Ground state of 20 particles with the Yukawa repulsion exp(−2r)/r in a 3D harmonic trap

20 identical classical particles move in 3 dimensions, each with the energy U = ρ²/2 at distance ρ from the centre. Each of the 190 pairs adds v = exp(−2r)/r, with r the straight-line distance. Enclose the lowest energy E₀ over all configurations.

Bounds are rounded outwards (lower ones down, upper ones up). Gaps come from the printed bounds.

The tangent in r² at r = 1.55 gives v ≥ 0.088645 − 0.0248r² (rounded outwards). As Σ_pairs r² ≤ 20 Σρ², each particle is left with U − 0.496ρ² ≥ 0, and E₀ ≥ 16.84.

The best of 600 numerical descents (point group Cs), with its particles grouped by ρ, and with distances and energies from the unrounded positions:
particles | ρ | nearest r | ΣU | Σv within
2 | 0.4 to 0.41 | 0.805 | 0.162 | 0.248
18 | 1.21 to 1.34 | 0.96 to 1.04 | 14.398 | 5.843
Pairs between rows add 2.448. The total, verified and rounded up, gives E₀ ≤ 23.099.

Let K(x, x′) = Σ_m K_m(ρ, ρ′) P_m(cos γ), with Legendre polynomials of the angle γ at the centre. If each K_m is a positive semidefinite form in a few functions of ρ, then Σ_ij K, with i = j included, is a sum of squares. Subtracting it and sharing the one-body terms among the pairs gives E₀ ≥ 190 min [v − 2K(x, x′) + W(x) + W(x′)] with W = [U − K(x, x)]/19. With functions adapted to the trial configuration above, a semidefinite program picks K at sampled positions, and the minimum is then bounded rigorously on small cells, and far out by the growth of U. Its dual, the relaxed optimum, is a pair distribution that no configuration need have. The table gives its (uncertified) particle count and mean ρ in zones cut midway between the rows above. Gaps are relative to 20a|v′(a)| = 7.75, with a = 1.02 the median nearest distance.
functions for m = 0, 1, … | relaxed optimum | lower bound | gap | seconds
3 1 1 1 | 1.47 at 0.54, 18.53 at 1.08 | 18.85 | 55% | 6.9
4 2 2 1 1 | 1.03 at 0.27, 18.97 at 1.19 | 22.03 | 14% | 7.5
4 3 2 2 1 1 1 | 1.61 at 0.21, 18.39 at 1.23 | 22.644 | 5.9% | 7.1
5 4 3 3 2 2 2 1 1 | 1.55 at 0.29, 18.45 at 1.25 | 23.006 | 1.2% | 8.1
6 5 4 3 3 3 2 2 1 1 1 0 1 | 1.77 at 0.36, 18.23 at 1.26 | 23.021 | 1.0% | 11

A harmonic costs nothing on a thin shell where its own sum vanishes. On the trial's largest row, the unrounded angles give Σ_ij P_m(cos γ) = 0.0002, 0.04, 0.004, 0.25, 0.18, 1.12, 61.24, 41.05, 11.59, 9.65, 0.91, 10.96 for m = 1 to 12. Of the best kernel's gap of 0.078 (with shares from unrounded values), 20% is the trial's Σ_ij K, led by m = 4 (6%), m = 6 (4%) and m = 9 (4%). Passing from sampled positions to whole cells loses 10%, and the rest is pairs above the minimum.

The number n of particles with ρ < 0.8125 is 2 in the trial and 1.77 in the best kernel's relaxed optimum. Once n is fixed, pairs with two, one or no particles there can have separate minima. For n = 2 a new kernel gives 1 × 0.127968 + 36 × 0.121482 + 153 × 0.121092 ≥ 23.028. One more kernel is made for n = 0 to 1 together and one for n = 3 to 20 together (31 s in all), and each n takes the best bound from any kernel, the earlier ones included:
n | E, at least
0 | 23.088
1 | 23.042
2 | 23.028
3 | 23.068
4 | 23.121
5 to 20 | 23.179
Bounds above 23.099 rule out all but n = 0 to 3 for a ground state. In all, 23.028 ≤ E₀ ≤ 23.099, a gap of 0.92% against the tangent's 81%.